Completing the square for a quartic-plus-octic potential in three dimensions

(a) A particle in three dimensions has H = −∇² + V with V = 9r⁸ + r⁴/4 (ħ²/2m = 1). E₀ is its lowest energy with angular momentum ℓ = 1. Bound E₀ from below by factorizing H, and from above by a trial state.
(b) As in (a), with V = 9r⁸ + 9r⁴.

Bounds are rounded outwards (lower ones down, upper ones up). Gaps, and the percentages by which bounds miss, come from the rounded numbers as printed.

(a) Writing ψ = rYf(r), with Y a spherical harmonic, makes f a radial function in 5 dimensions, with ∇²f = f″ + 4f′/r and weight r⁴.

For real W(r), integrating ‖f′ + Wf‖² by parts gives H = A†A + U, with A = d/dr + W and U = V + div W − W², where div W = W′ + 4W/r (it is enough to treat f that vanish near r = 0). As A†A ≥ 0, E₀ ≥ inf U, and a number lies under U if the difference can be written with no negative term.

With W = ar, U = 9r⁸ + r⁴/4 − a²r² + 5a, and inf U is largest near a = 3.57. For W = 4r,
  div W = 20 and W² = 16r²
  U = 9r⁸ + r⁴/4 − 16r² + 20
  U − 175/16 = 9r⁸ + r⁴/4 − 16r² + 145/16 = 9(r⁴ − 7/12)² + (32/3)(r² − 3/4)² + r⁴/12 ≥ 0
so E₀ ≥ 175/16 > 10.93.

Upper bound. The mean energy of any trial state is at least E₀. The state f = e^(−ar²/2) has ⟨rⁿ⁺²⟩/⟨rⁿ⟩ = (n + 5)/(2a), and kinetic energy 5a/2. So ⟨H⟩ = 5a/2 + 31185/(16a⁴) + 35/(16a²), which has a minimum near a = 5.01, and a = 5 gives E₀ ≤ 25/2 + 6237/2000 + 7/80 = 7853/500 < 15.71.

A more flexible state does better. Take f = (1 + 5r²)φ with φ = e^(−15r²/4), so that f′/φ = 5r/2 − 75r³/2. Averaging over the normalized φ², ⟨rⁿ⁺²⟩/⟨rⁿ⟩ = (n + 5)/15, so ⟨r²⟩ = 1/3, ⟨r⁴⟩ = 7/45, ⟨r⁶⟩ = 7/75, ⟨r⁸⟩ = 77/1125, ⟨r¹⁰⟩ = 1001/16875 and ⟨r¹²⟩ = 1001/16875. Then
  norm = ⟨25r⁴ + 10r² + 1⟩ = 35/9 + 10/3 + 1 = 74/9
  kinetic = ⟨5625r⁶/4 − 375r⁴/2 + 25r²/4⟩ = 525/4 − 175/6 + 25/12 = 625/6
  potential = ⟨225r¹² + 90r¹⁰ + 61r⁸/4 + 5r⁶/2 + r⁴/4⟩ = 1001/75 + 2002/375 + 4697/4500 + 7/30 + 7/180 = 15001/750
and E₀ ≤ (625/6 + 15001/750)/(74/9) = 139689/9250 < 15.11.

So 10.93 ≤ E₀ ≤ 15.11, a gap of 28% of the height above the bottom of the well. Numerically (uncertified) E₀ ≈ 14.779. On the same scale the lower bound misses it by 26%, and the upper bounds 15.71 and 15.11 by 6.3% and 2.2%. In the numerical state, ⟨A†A⟩ makes up 17% of E₀ − 175/16 and ⟨U − 175/16⟩ the other 83%.

(b) With W = ar, U = 9r⁸ + 9r⁴ − a²r² + 5a, and inf U is largest near a = 4.24. For W = 4r,
  div W = 20 and W² = 16r²
  U = 9r⁸ + 9r⁴ − 16r² + 20
  U − 221/15 = 9r⁸ + 9r⁴ − 16r² + 79/15 = 9(r⁴ − 1/3)² + 15(r² − 8/15)² ≥ 0
so E₀ ≥ 221/15 > 14.73.

Upper bound. The state f = e^(−ar²/2) has ⟨rⁿ⁺²⟩/⟨rⁿ⟩ = (n + 5)/(2a), and kinetic energy 5a/2. So ⟨H⟩ = 5a/2 + 31185/(16a⁴) + 315/(4a²), which has a minimum near a = 5.50, and a = 6 gives E₀ ≤ 15 + 385/256 + 35/16 = 4785/256 < 18.70.

A more flexible state does better. Take f = (1 + 3r²)φ with φ = e^(−15r²/4), so that f′/φ = −45r³/2 − 3r/2. Averaging over the normalized φ², ⟨rⁿ⁺²⟩/⟨rⁿ⟩ = (n + 5)/15, so ⟨r²⟩ = 1/3, ⟨r⁴⟩ = 7/45, ⟨r⁶⟩ = 7/75, ⟨r⁸⟩ = 77/1125, ⟨r¹⁰⟩ = 1001/16875 and ⟨r¹²⟩ = 1001/16875. Then
  norm = ⟨9r⁴ + 6r² + 1⟩ = 7/5 + 2 + 1 = 22/5
  kinetic = ⟨2025r⁶/4 + 135r⁴/2 + 9r²/4⟩ = 189/4 + 21/2 + 3/4 = 117/2
  potential = ⟨81r¹² + 54r¹⁰ + 90r⁸ + 54r⁶ + 9r⁴⟩ = 3003/625 + 2002/625 + 154/25 + 126/25 + 7/5 = 2576/125
and E₀ ≤ (117/2 + 2576/125)/(22/5) = 19777/1100 < 17.98.

So 14.73 ≤ E₀ ≤ 17.98, a gap of 18% of the height above the bottom of the well. Numerically (uncertified) E₀ ≈ 17.841. On the same scale the lower bound misses it by 17%, and the upper bounds 18.70 and 17.98 by 4.8% and 0.78%. In the numerical state, ⟨A†A⟩ makes up 32% of E₀ − 221/15 and ⟨U − 221/15⟩ the other 68%.